A moment bootstrap for the Kondo lattice model on a chain with four-rings and three sites per cell at n = 1

Spin-½ electrons move on an infinite one-dimensional lattice with sites A, B and C in each cell. Each site i also has a localized spin ½, labelled i′. Each cell's bonds, with the far end's cell offset in brackets, are of three types:
  α: A–B, A–B(1)
  β: A–C
  γ: A–C(1), C–A(1)
Coordination numbers are 5 for A, 2 for B, and 3 for C.

  H = −Σ_bonds t T_ij + Σ_sites J_K S_i·S_i′,

with T_ij = Σ_σ (c†_iσ c_jσ + h.c.), q_i = n_i − 1 and S_i the spin at i. Here t = 1 and J_K = 1. There is n = 1 electron per site, and e is the ground-state energy per site. Which families of operators raise the lower bound on e most?

Bounds on e are rounded outwards (lower ones down, upper ones up). Gaps and percentages come from the rounded bounds.

For any operators O_a, the matrix ⟨O_a† O_b⟩ is positive semidefinite. The expectation values (moments) of a ground state averaged over the symmetries of H, particle–hole included, obey this. So the least energy of all symmetric moments that do, and that have the given density, is a lower bound, which a sum of squares certifies. Sites are named by position, so B1 is site B of cell 1. The equations of motion
  [c↑(A1), H] = −[c↑(C0) + c↑(B1) + c↑(C1) + c↑(B2) + c↑(C2)] + 0.5(S(A1′)·σ c(A1))↑,
  [c↑(B1), H] = −[c↑(A0) + c↑(A1)] + 0.5(S(B1′)·σ c(B1))↑,
  [c↑(C1), H] = −[c↑(A0) + c↑(A1) + c↑(A2)] + 0.5(S(C1′)·σ c(C1))↑
suggest which O to try, with σ the Pauli matrices.

Positive density matrices on single bonds, kept throughout, give e ≥ −3.36621. At that optimum the amplitudes g = ⟨c†_i↑ c_j↑⟩ around the unprimed orbital of site A have Σg² = 5 × 0.4943² ≈ 1.222, above Pauli's limit ⟨n↑⟩(1 − ⟨n↑⟩) = 0.500 × 0.500 ≈ 0.250. Operators are taken from windows: those of radius 0 and 1, counted in bonds, around the sites A0 C0 A1 B1 hold 4 and 10 sites. Taking as O every c_i and c†_i in the largest window gives −1.98801. That optimum has Σg² = 4 × 0.204² + 0.196² ≈ 0.205. The orbital is empty, spin up, spin down or doubly occupied with probabilities 0.061, 0.439, 0.439 and 0.061, for which Cauchy–Schwarz allows 0.439(√0.061 + √0.061)² ≈ 0.107, so no state has these moments. Adding b_iσ = (2n_i,−σ − 1)c_iσ and S_i′ c_i gives −1.63113.

Upper bounds come from trial states. Uncorrelated sites, filled at random so as to minimize just the on-site terms, have energy −0.75. A Fermi sea among frozen local spins (hardly any net spin) gives e ≤ −1.42187. Matrix-product states of bond dimension 16, 40 and 100 give e ≤ −1.45128, −1.53730 and −1.55542. A gap is the distance from a lower bound to −1.55542, relative to the energy −0.75 + 1.55542 = 0.80542 gained over the uncorrelated sites.

Each round now tries every remaining family and keeps the best. One-site operators fill the window of radius 1, and the others that of radius 0, which has 4 bonds. Here a pair i, j is a bond; a triple i, j, k is any three connected sites; l is two bonds from i. Adjoints and all spin components are included, and an index may be primed. A ground state also has ⟨[H, O]⟩ = 0, which is tried for number-conserving O of low degree whose equation needs no new moments. Each entry is the rise of the rounded lower bound, in percent of the distance 0.07571 from −1.63113 to the upper bound, and 0 stands for anything under 0.05.
family | new moments at first | round 1 | round 2 | round 3 | round 4 | round 5 | round 6
{n_i, n_i², S_i S_i′, S_i, c†_i c_j} | 224 | 0 | 0 | 0.1 | 0.2 | 0.2 | 0.1
{c_i c_i, c_i c_j} | 26 | 0 | 0 | 0 | 0 | 0.1 | 0
q_i c_j | 74 | 0 | 0 | 0.1 | 0.1 | 0.4 | kept
S_i c_j | 247 | 1.1 | 1.0 | kept | kept | kept | kept
c†_i c_j c_j | 71 | 0 | 0 | 0.1 | 0.1 | 0.3 | 0.9
S_i S_j | 113 | 0 | 0 | 0 | 0 | 0 | 0
q_i q_j | 7 | 0 | 0 | 0 | 0 | 0 | 0
{c†_i b_j, b†_i b_j} | 65 | 0 | 0 | 0 | 0 | 0 | 0
S_i b_j | 247 | 0.1 | 0.1 | 0.7 | kept | kept | kept
c†_i c_j c_k | 335 | 0 | 0 | 0.3 | 0.3 | kept | kept
q_i q_j c_k | 221 | 0 | 0 | 0 | 0 | 0 | 0
c_i c_l | 6 | 0 | 0 | 0 | 0 | 0 | 0
⟨[H, O]⟩ = 0 | 0 | 1.3 | kept | kept | kept | kept | kept
Once q_i c_j is in, the gain from c†_i c_j c_j grows from 0.3% to 0.9%. Once S_i c_j is in, the gain from S_i b_j grows from 0.1% to 0.7%.

In the ladder each row adds to those above it. The last columns are some uncertified means at one optimum. Sums and limits use their unrounded values.
added | moments | largest matrix | seconds for this solve alone | lower bound | gap | S_i·S_i′ on A | S_i·S_i′ on B | T_ij on α | T_ij on β | T_ij on γ | Σg² | its Cauchy–Schwarz limit
bonds only | 93 | 10 | <0.1 | −3.36621 | 225% | −0.071 | −0.071 | 1.977 | 1.977 | 1.977 | 1.222 | 0.250
c_i | 97 | 10 | <0.1 | −1.98801 | 54% | −0.639 | −0.639 | 0.816 | 0.784 | 0.816 | 0.205 | 0.107
{b_i, S_i′ c_i} | 143 | 30 | <0.1 | −1.63113 | 9.4% | −0.198 | −0.517 | 0.771 | 0.502 | 0.859 | 0.182 | 0.245
⟨[H, O]⟩ = 0 | 143 | 30 | <0.1 | −1.63018 | 9.3% | −0.201 | −0.514 | 0.771 | 0.526 | 0.849 | 0.182 | 0.245
S_i c_j | 390 | 46 | 0.2 | −1.62940 | 9.2% | −0.197 | −0.512 | 0.773 | 0.518 | 0.853 | 0.182 | 0.246
S_i b_j | 670 | 62 | 0.4 | −1.62889 | 9.1% | −0.195 | −0.511 | 0.773 | 0.516 | 0.857 | 0.183 | 0.246
c†_i c_j c_k | 1134 | 86 | 1 | −1.62865 | 9.1% | −0.194 | −0.508 | 0.776 | 0.512 | 0.857 | 0.183 | 0.246
q_i c_j | 1214 | 94 | 2 | −1.62836 | 9.1% | −0.195 | −0.506 | 0.777 | 0.507 | 0.858 | 0.183 | 0.246
c†_i c_j c_j | 1294 | 102 | 2 | −1.62768 | 9.0% | −0.197 | −0.506 | 0.775 | 0.502 | 0.859 | 0.183 | 0.246
all the others at once | 2339 | 114 | 7 | −1.62721 | 8.9% | −0.195 | −0.505 | 0.776 | 0.503 | 0.859 | 0.183 | 0.246
A spin with five neighbours has Σ_j S_i·S_j ≥ −1.75. In the row 'bonds only', the unprimed orbital of site A holds a spin with probability 0.510, which allows −0.893, yet the sum is −1.858. The later rows respect this to 0.01 on that orbital.

From the bound −1.62768 after round 6, leaving out c_i costs 0.38887; {b_i, S_i′ c_i} costs 0.21872; S_i c_j costs 0.00241; ⟨[H, O]⟩ = 0 costs 0.00136; q_i c_j costs 0.00077; c†_i c_j c_j costs 0.00068; c†_i c_j c_k costs 0.00056; S_i b_j costs 0.00034.

The gap 0.07179 of the best bound splits among the terms of H by the difference of their uncertified means:
term | coefficient per site | mean in the bound | in the best trial state | part of the gap
S_i·S_i′ on A | 1/3 | −0.1954 | −0.1715 | 0.008
S_i·S_i′ on B | 1/3 | −0.5055 | −0.4435 | 0.021
S_i·S_i′ on C | 1/3 | −0.4086 | −0.3972 | 0.004
T_ij on α bonds | −2/3 | 0.7758 | 0.7962 | −0.014
T_ij on β bonds | −1/3 | 0.5027 | 0.4875 | 0.005
T_ij on γ bonds | −2/3 | 0.8589 | 0.7871 | 0.048

Result: −1.62721 ≤ e ≤ −1.55542, a gap of 8.9%. The best mean-field energy found, −1.42187, is too high by 0.13355 to 0.20534.